Density-matrix bounds for hydroxylamine (H₂NOH) as it twists about N–O, (6e, 6o)

The model geometry is Cs, with these bond lengths in Å: N–O 1.41; N–H1, N–H2 1.02; O–H3 0.96. Angles: H1–N–O 105°, H3–O–N 104°. Dihedral: H1–N–O–H3 124°. From there the two halves turn rigidly about N–O, until the dihedral H1–N–O–H3 is θ = 0°, 30°, 60°, 90°, 120°, 150° and 180°. At each point H is the Coulomb Hamiltonian of 6 electrons in the 6 natural orbitals of a singlet CASSCF/def2-SVP solution, with 6 inner orbitals kept full. This finite model is defined by its integrals in double precision, and its lower bounds say nothing about the continuum.

Orbitals at 120° (main atomic weights):
1: σ(N–H1); N 2p 45%, H1 1s 31%
2: σ(O–H3); O 2p 55%, H3 1s 25%
3: σ(N–O); O 2p 54%, N 2p 40%
4: σ*(N–O); N 2p 43%, O 2p 34%
5: σ*(O–H3); H3 1s 57%, O 2p 22%, non-valence 10%
6: σ*(N–H1); H1 1s 55%, N 2p 27%

E(θ) is H's lowest singlet eigenvalue, in millihartree (mEh) from −130.883 hartree. The correlation energy will mean its depth below the restricted Hartree–Fock solution of H that is reached from Φ, the closed-shell determinant of these orbitals with most weight in that state. How do the lower bounds hold up along this path, and do MP2 or coupled cluster fall below them?

Energy bounds are rounded outwards (lower ones down, upper ones up), and MP2, CCSD and CCSD(T) energies towards E. The bounds' gaps, and the percentages that follow, come from the printed numbers.

⟨H⟩ is linear in the one- and two-electron density matrices (the moments), so its minimum under conditions that every state obeys is a lower bound, here certified in interval arithmetic. The minimizing moments are called the optimum. With annihilators a, occupations n = a†a and their total N, ⟨B†B⟩ ≥ 0 for any linear combination B of monomials aa (D), a†a† (Q) or a†a (G). For aaa (T1) or a†aa (T2), the three-electron terms cancel in ⟨B†B + BB†⟩ ≥ 0. The moments are spin-invariant, and obey the sum rules ⟨X(N − 6)⟩ = ⟨XS_z⟩ = 0 for X = 1 or a†a.

Full CI gives the trial state Ψ, which is numerically exact, so the gaps below are the lower bounds' own slack.
θ | natural occupations | weight of Φ | correlation energy | E ≤
0° | 1.98 1.98 1.96 0.04 0.02 0.02 | 0.96 | 83.6 | −69.642
30° | 1.98 1.98 1.96 0.04 0.02 0.02 | 0.96 | 83.4 | −70.770
60° | 1.98 1.98 1.96 0.04 0.02 0.02 | 0.96 | 83.3 | −75.591
90° | 1.98 1.98 1.96 0.04 0.02 0.02 | 0.96 | 83.2 | −80.548
120° | 1.98 1.98 1.96 0.04 0.02 0.02 | 0.96 | 83.0 | −82.800
150° | 1.98 1.98 1.96 0.04 0.02 0.02 | 0.96 | 82.9 | −81.299
180° | 1.98 1.98 1.96 0.04 0.02 0.02 | 0.96 | 82.9 | −76.681

Lower bounds, with each gap as a share of the correlation energy:
θ | DQ | DQG | DQG+T1 | DQG+T1+T2
0° | −254.3 (221%) | −73.58 (4.7%) | −70.520 (1.1%) | −69.806 (0.20%)
30° | −253.3 (219%) | −74.66 (4.7%) | −71.617 (1.0%) | −70.930 (0.19%)
60° | −253.3 (213%) | −79.39 (4.6%) | −76.394 (0.96%) | −75.746 (0.19%)
90° | −253.3 (208%) | −84.30 (4.5%) | −81.331 (0.94%) | −80.696 (0.18%)
120° | −251.9 (204%) | −86.60 (4.6%) | −83.599 (0.96%) | −82.945 (0.17%)
150° | −248.2 (201%) | −85.19 (4.7%) | −82.131 (1.0%) | −81.446 (0.18%)
180° | −243.1 (201%) | −80.62 (4.8%) | −77.529 (1.0%) | −76.828 (0.18%)
mean seconds | 0.09 | 0.2 | 0.3 | 1.7

Next is the DQG optimum, uncertified. An eigenvalue is the least value of a condition's mean square over B with coefficients of norm 1 (– if above −10⁻⁵).
θ | DQG gap | largest difference from Ψ's occupations | T1 eigenvalue | T2 eigenvalue | gap closed by T1
0° | 3.938 | 0.0020 | −0.0031 | −0.0048 | 78%
30° | 3.89 | 0.0020 | −0.0031 | −0.0048 | 78%
60° | 3.799 | 0.0018 | −0.0031 | −0.0048 | 79%
90° | 3.752 | 0.0018 | −0.0032 | −0.0049 | 79%
120° | 3.80 | 0.0019 | −0.0032 | −0.0048 | 79%
150° | 3.891 | 0.0020 | −0.0031 | −0.0049 | 79%
180° | 3.939 | 0.0020 | −0.0032 | −0.0050 | 78%

At 0°, Ψ has the leading weights |222000⟩ 0.961, |220200⟩ 0.014, |202020⟩ 0.0040 (digits are occupations of that point's natural orbitals, in order). The DQG optimum violates T2, for example on orbitals 2 [σ(N–H1, O–H3)], 3 [σ(N–O)], 4 [σ*(N–O)] and 5 [σ*(O–H3)]. Take B₁ = a†₄↓a₅↑a₄↑ and B₂ = a†₂↓a₄↑a₃↑ (braces are anticommutators).
rounded mean of | Ψ | DQG
{B₁†, B₁} = n₄↑(1−n₄↓)n₅↑ + (1−n₄↑)n₄↓(1−n₅↑) = n₄↓ − n₄↑n₄↓ + n₄↑n₅↑ − n₄↓n₅↑ | 0.0023 | 0.0018
{B₂†, B₂} = (1−n₂↓)n₃↑n₄↑ + n₂↓(1−n₃↑)(1−n₄↑) | 0.0010 | 0.0004
{B₁†, B₂} = −[n₄↑ + (1−n₄↑)]a†₂↓a†₅↑a₄↓a₃↑ = −a†₂↓a†₅↑a₄↓a₃↑ | −0.0004 | −0.0019
In the last column the cross term's size exceeds the Cauchy–Schwarz limit √(0.0018×0.0004) = 0.0008. For B = B₁ + B₂, ⟨B†B + BB†⟩ = 0.0018 + 0.0004 − 2×0.0019 = −0.0016, against 0.0025 in Ψ. Alone, this 2×2 block, the better of two tried, gives E ≥ −73.54, closing 1.0% of the gap.

At 120°, Ψ has the leading weights |222000⟩ 0.961, |220200⟩ 0.014, |202020⟩ 0.0061. The DQG optimum violates T2, for example on orbitals 2 [σ(O–H3)], 3 [σ(N–O)], 4 [σ*(N–O)] and 5 [σ*(O–H3)]. Take B₁ = a†₄↓a₅↑a₄↑ and B₂ = a†₂↓a₄↑a₃↑.
rounded mean of | Ψ | DQG
{B₁†, B₁} = n₄↑(1−n₄↓)n₅↑ + (1−n₄↑)n₄↓(1−n₅↑) = n₄↓ − n₄↑n₄↓ + n₄↑n₅↑ − n₄↓n₅↑ | 0.0023 | 0.0015
{B₂†, B₂} = (1−n₂↓)n₃↑n₄↑ + n₂↓(1−n₃↑)(1−n₄↑) | 0.0009 | 0.0004
{B₁†, B₂} = −[n₄↑ + (1−n₄↑)]a†₂↓a†₅↑a₄↓a₃↑ = −a†₂↓a†₅↑a₄↓a₃↑ | −0.0003 | −0.0018
In the last column the cross term's size exceeds the Cauchy–Schwarz limit √(0.0015×0.0004) = 0.0008. For B = B₁ + B₂, ⟨B†B + BB†⟩ = 0.0015 + 0.0004 − 2×0.0018 = −0.0017, against 0.0026 in Ψ. Alone, this 2×2 block gives E ≥ −86.56, closing 1.1% of the gap.

That optimum also violates T1, for example on orbitals 2 [σ(O–H3)], 3 [σ(N–O)], 4 [σ*(N–O)] and 5 [σ*(O–H3)]. Take B₁ = a₅↓a₃↑a₂↑ and B₂ = a₄↑a₃↓a₃↑.
rounded mean of | Ψ | DQG
{B₁†, B₁} = n₂↑n₃↑n₅↓ + (1−n₂↑)(1−n₃↑)(1−n₅↓) = 1 − n₂↑ − n₃↑ − n₅↓ + n₂↑n₃↑ + n₂↑n₅↓ + n₃↑n₅↓ | 0.0025 | 0.0021
{B₂†, B₂} = n₃↑n₃↓n₄↑ + (1−n₃↑)(1−n₃↓)(1−n₄↑) | 0.0009 | 0.0005
{B₁†, B₂} = −[n₃↑ + (1−n₃↑)]a†₂↑a†₅↓a₄↑a₃↓ = −a†₂↑a†₅↓a₄↑a₃↓ | −0.0003 | −0.0018
In the last column the cross term's size exceeds the Cauchy–Schwarz limit √(0.0021×0.0005) = 0.0010. For B = B₁ + B₂, ⟨B†B + BB†⟩ = 0.0021 + 0.0005 − 2×0.0018 = −0.0010, against 0.0028 in Ψ. Alone, this 2×2 block gives E ≥ −86.57, closing 0.8% of the gap.

At 180°, where the DQG gap is largest in mEh, Ψ has the leading weights |222000⟩ 0.961, |220200⟩ 0.014, |202020⟩ 0.0048. The DQG optimum violates T2, for example on orbitals 3 [σ(N–O)], 4 [σ*(N–O)] and 6 [σ*(N–H1)]. Take B₁ = a†₆↓a₄↑a₃↑ and B₂ = a†₄↓a₄↑a₃↑.
rounded mean of | Ψ | DQG
{B₁†, B₁} = n₃↑n₄↑(1−n₆↓) + (1−n₃↑)(1−n₄↑)n₆↓ = n₆↓ + n₃↑n₄↑ − n₃↑n₆↓ − n₄↑n₆↓ | 0.0010 | 0.0007
{B₂†, B₂} = n₃↑n₄↑(1−n₄↓) + (1−n₃↑)(1−n₄↑)n₄↓ | 0.0009 | −0.0002
{B₁†, B₂} = −[n₃↑n₄↑ − (1−n₃↑)(1−n₄↑)]a†₄↓a₆↓ = (1 − n₃↑ − n₄↑)a†₄↓a₆↓ | −0.0006 | −0.0010
The last column's −0.0002 for B₂ is already impossible, and the cross term makes it worse. For B = B₁ + B₂, ⟨B†B + BB†⟩ = 0.0007 − 0.0002 − 2×0.0010 = −0.0015, against 0.0007 in Ψ. Alone, this 2×2 block gives E ≥ −80.53, closing 2.3% of the gap.

That optimum also violates T1, for example on orbitals 2 [σ(O–H3)], 3 [σ(N–O)] and 4 [σ*(N–O)]. Take B₁ = a₄↑a₃↑a₂↓ and B₂ = a₄↑a₃↓a₃↑.
rounded mean of | Ψ | DQG
{B₁†, B₁} = n₂↓n₃↑n₄↑ + (1−n₂↓)(1−n₃↑)(1−n₄↑) = 1 − n₂↓ − n₃↑ − n₄↑ + n₂↓n₃↑ + n₂↓n₄↑ + n₃↑n₄↑ | 0.0010 | 0.0007
{B₂†, B₂} = n₃↑n₃↓n₄↑ + (1−n₃↑)(1−n₃↓)(1−n₄↑) | 0.0008 | 0.0004
{B₁†, B₂} = −[n₃↑n₄↑ − (1−n₃↑)(1−n₄↑)]a†₂↓a₃↓ = (1 − n₃↑ − n₄↑)a†₂↓a₃↓ | −0.0006 | −0.0011
In the last column the cross term's size exceeds the Cauchy–Schwarz limit √(0.0007×0.0004) = 0.0005. For B = B₁ + B₂, ⟨B†B + BB†⟩ = 0.0007 + 0.0004 − 2×0.0011 = −0.0011, against 0.0006 in Ψ. Alone, this 2×2 block gives E ≥ −80.59, closing 0.8% of the gap.

MP2, CCSD (iterated from the CISD amplitudes) and CCSD(T) are floating-point values for the same H, on the restricted Hartree–Fock solution that Φ relaxes to.
θ | HOMO–LUMO gap (hartree) | MP2 | CCSD | CCSD(T)
0° | 1.25 | −48.2 | −69.42 | −69.515
30° | 1.25 | −49.4 | −70.55 | −70.644
60° | 1.25 | −54.3 | −75.38 | −75.465
90° | 1.24 | −59.2 | −80.34 | −80.422
120° | 1.23 | −61.5 | −82.59 | −82.674
150° | 1.23 | −60.1 | −81.09 | −81.174
180° | 1.22 | −55.5 | −76.47 | −76.555
All the values shown lie above the upper bounds, and so above E.

One point's lower bound and another's upper bound enclose E(0°) − E(120°), which the trial energies put at 13.158.
conditions | at least | at most | width over that
DQG | −73.58 − (−82.800) = 9.22 | −69.642 − (−86.60) = 16.958 | 59%
DQG+T1 | −70.520 − (−82.800) = 12.28 | −69.642 − (−83.599) = 13.957 | 13%
DQG+T1+T2 | −69.806 − (−82.800) = 12.994 | −69.642 − (−82.945) = 13.303 | 2.3%
DQG+T1 proves that 120° is the lowest of these points in this orbital space, whereas DQG cannot rule out 90° or 150°.